Lowest level of a polyomino of 14 squares with free and attractive walls

· A · · ·
B C D E F
G H I J K
· L M N ·

In the union of these 14 unit squares, a particle has the energy ∫|∇ψ|² + ∮αψ², so that ∂ψ/∂n + αψ = 0 on the boundary. Here α = −1.5 along the right of A and the top of A; and α = 0 (free, or Neumann) on every other wall. Bound the lowest eigenvalue λ, in the continuum. How does λ respond to a change of one wall?

Bounds are rounded outwards (lower ones down, upper ones up). Gaps come from the printed bounds.

A constant ψ gives λ ≤ (−1.5×2)/14 = −3/14. Along a straight run of squares, the energy per unit probability is at least the lowest level of an interval with the same length and end coefficients.

direction | runs | length | α at the ends | level ≥
along x | A | 1 | −1.5, 0 | −2.631
along x | BCDEF, GHIJK | 5 | 0, 0 | 0
along x | LMN | 3 | 0, 0 | 0
along y | ACHL | 4 | −1.5, 0 | −2.251
along y | BG, FK | 2 | 0, 0 | 0
along y | DIM, EJN | 3 | 0, 0 | 0

No square's two runs are cheaper than A's, so slicing gives λ ≥ −4.882.

From above, try a piecewise bilinear ψ with these corner values:

 ·  7 19  ·  ·  ·
 0  1  2  0  0  0
 0  0  0  0  0  0
 0  0  0  0  0  0
 ·  0  0  0  0  ·

Summed over A to N, ∫|∇ψ|² = (1168 + 4 + 16 + 16 + 0 + 0 + 0 + 0 + 0 + 0 + 0 + 0 + 0 + 0)/6 = 602/3 and ∫ψ² = (2446 + 4 + 28 + 16 + 0 + 0 + 0 + 0 + 0 + 0 + 0 + 0 + 0 + 0)/36 = 1247/18. The integral of ψ² is 946/3 where α = −1.5. So λ ≤ −114/29 ≤ −3.931.

Hersch's method gives each shared edge its own number p, and adds p∫ψ² over that edge to the energy on one side and −p∫ψ² on the other, which changes nothing in total. Each square then separates into intervals with these Robin coefficients at their ends (α at walls), and λ is at least the lowest square's level. The table gives each interval's two coefficients and its ground state, with rounded constants and coordinates measured within the square, and adds up the exact levels, each rounded down.

square | x ends: ground state | y ends: ground state | level ≥
A | (0, −1.5): cosh(1.62x) | (2.8, −1.5): sinh(1.45y + 0.57) | −2.631 − 2.098 = −4.729
B | (0, −2.3): cosh(2.34x) | (2.1, 0): cos(1.09(1−y)) | −5.489 + 1.191 = −4.298
C | (2.3, 2.4): cos(1.82x − 0.90) | (2, −2.8): cosh(2.80y + 0.89) | 3.320 − 7.860 = −4.540
D | (−2.4, 2.2): cosh(2.40(1−x) + 1.6) | (2.5, 0): cos(1.14(1−y)) | −5.769 + 1.304 = −4.465
E | (−2.2, 2.2): exp(−2.2x) | (0.4, 0): cos(0.593(1−y)) | −4.840 + 0.351 = −4.489
F | (−2.2, 0): cosh(2.25(1−x)) | (0.5, 0): cos(0.653(1−y)) | −5.061 + 0.426 = −4.635
G | (0, 0.2): cos(0.433x) | (0, −2.1): cosh(2.16y) | 0.187 − 4.653 = −4.466
H | (−0.2, −0.3): cosh(0.724x − 0.28) | (2.2, −2): sinh(2.00y + 1.5) | −0.525 − 3.986 = −4.511
I | (0.3, 2.2): sin(1.28(1−x) + 0.53) | (2, −2.5): cosh(2.50y + 1.1) | 1.628 − 6.269 = −4.641
J | (−2.2, 1.9): cosh(2.20(1−x) + 1.3) | (2, −0.4): sin(0.718y + 0.34) | −4.858 + 0.515 = −4.343
K | (−1.9, 0): cosh(1.97(1−x)) | (0, −0.5): cosh(0.772y) | −3.900 − 0.596 = −4.496
L | (0, 0.4): cos(0.593x) | (0, −2.2): cosh(2.25y) | 0.351 − 5.061 = −4.710
M | (−0.4, 0.4): exp(−0.4x) | (0, −2): cosh(2.07y) | −0.160 − 4.266 = −4.426
N | (−0.4, 0): cosh(0.678(1−x)) | (0, −2): cosh(2.07y) | −0.460 − 4.266 = −4.726

Hence λ ≥ −4.729, set by A. Subdividing tightens this. Each row below uses the optimal p on its grid for the lower bound, and Rayleigh–Ritz with piecewise biquadratic functions for the upper one. Graded parts grow as 1:3:5:… from both ends.

parts per side | numbers p | functions | lower | upper | gap/(−upper) | time
1 | 19 | 75 | −4.724 | −4.632 | 2.0% | 8 ms
2 equal | 94 | 261 | −4.712 | −4.670 | 0.90% | 20 ms
4 graded | 412 | 969 | −4.692 | −4.680 | 0.26% | 50 ms
8 graded | 1720 | 3729 | −4.6856 | −4.6828 | 0.060% | 0.2 s
16 graded | 7024 | 14625 | −4.68386 | −4.68315 | 0.015% | 0.6 s

With a single wall changed, the same two methods give these enclosures of λ, for seven of the twelve walls.

wall | α | lower | upper
right of A | −1.5 → 0 | −2.142 | −2.140
top of A | −1.5 → 0 | −1.376 | −1.372
top of DEF | 0 → ∞ | −4.625 | −4.606
bottom of G | 0 → ∞ | −4.685 | −4.683
top of B | 0 → ∞ | −4.668 | −4.661
left of A | 0 → ∞ | −3.703 | −3.700
right of FK | 0 → ∞ | −4.685 | −4.683